Inner projections for a two-electron quantum dot

Two electrons in ℝ² have H = ½(p₁² + p₂² + r₁² + r₂²) + V in oscillator units, with V = 3/r at distance r. In effective atomic units that is ω = 1/9. E is the lowest level with relative angular momentum 3 (a triplet) and an unexcited centre of mass.

Bounds are rounded outwards (lower ones down, upper ones up). Gaps come from the printed numbers.

Write the state as f(r) times the free r³ exp(−r²/4). On f, H = 5 + K + V, and means ⟨…⟩ have the weight r⁷ exp(−r²/2). Here Krᵏ = k rᵏ − k(k + 6) rᵏ⁻², so Kr = −7/r + r and Kr² = −16 + 2r². Its levels are 0, 2, 4, … ⟨Krᵏ⟩ = 0 and ⟨r⟩ = μ = (35/16)√(π/2) ≈ 2.741625 give ⟨r⁻¹⟩ = (1/7)μ, ⟨r²⟩ = 8, ⟨r³⟩ = 9μ, ⟨r⁴⟩ = 80 and ⟨r⁵⟩ = 99μ.

Schwarz's inequality gives V ≥ |g⟩⟨g|/⟨g²/V⟩ for any g. Choosing g = (K − ε)f makes this weaker repulsion solvable: it lifts as many of K's levels above ε as the quadratic form G = ⟨fg⟩ + ⟨g²/V⟩ has negative directions. Try f = 1 + (3/7)r, with Kf = −3/r + (3/7)r and 1/V = r/3:
⟨f²⟩ = ⟨1 + (6/7)r + (9/49)r²⟩ = 1 + (6/7)μ + 72/49 = 121/49 + (6/7)μ
⟨f Kf⟩ = ⟨−3/r − 9/7 + (3/7)r + (9/49)r²⟩ = −(3/7)μ − 9/7 + (3/7)μ + 72/49 = 9/49
⟨rf²⟩ = ⟨r + (6/7)r² + (9/49)r³⟩ = μ + 48/7 + (81/49)μ = 48/7 + (130/49)μ
⟨rf Kf⟩ = ⟨−3 − (9/7)r + (3/7)r² + (9/49)r³⟩ = −3 − (9/7)μ + 24/7 + (81/49)μ = 3/7 + (18/49)μ
⟨r(Kf)²⟩ = ⟨9/r − (18/7)r + (9/49)r³⟩ = (9/7)μ − (18/7)μ + (81/49)μ = (18/49)μ.
So G ≈ 0.51938 − 5.7765ε + 4.7103ε², negative from 0.098 to 1.129. Hence E − 5 ≥ 1.128. This f has the exact cusp, so (K + V)f = 9/7 + (3/7)r, with mean 1.12894 and variance 0.000312. Temple's bound with the free level 2 is 1.128.

At ε = 1.128, one level must be lifted:
f = 1 + 0.44r + 0.0054r²
g = −3.08/r − 1.2144 − 0.05632r + 0.0047088r²
⟨fg⟩ ≈ ⟨−3.08/r − 2.5696 − 0.607288r − 0.02662976r² + 0.001767744r³ + 0.00002542752r⁴⟩ ≈ −5.60826
⟨g²/V⟩ ≈ ⟨3.162133/r + 2.493568 + 0.6072329r + 0.03592794r² − 0.00275493r³ − 0.0001767997r⁴ + 7.390932×10⁻⁶r⁵⟩ ≈ 5.60416.
G ≈ −0.00410 < 0, so E − 5 ≥ 1.128. Bazley's projection on 1, 2, 4, 8 and 16 of K's eigenfunctions gives 1.094, 1.1230, 1.12793, 1.12868 and 1.128780.

Building f from the first n of 1, r, r², …, with Rayleigh–Ritz in the same, encloses E − 5. Gaps are relative to V's shift of this level, about 1.13.
n | lower | upper | gap | time
2 | 1.128762 | 1.128805 | 0.0038% | 6 ms
3 | 1.12879232 | 1.12879268 | 3.2×10⁻⁵% | 8 ms
4 | 1.1287926090 | 1.1287926165 | 6.6×10⁻⁷% | 10 ms
So 6.1287926090 ≤ E ≤ 6.1287926165.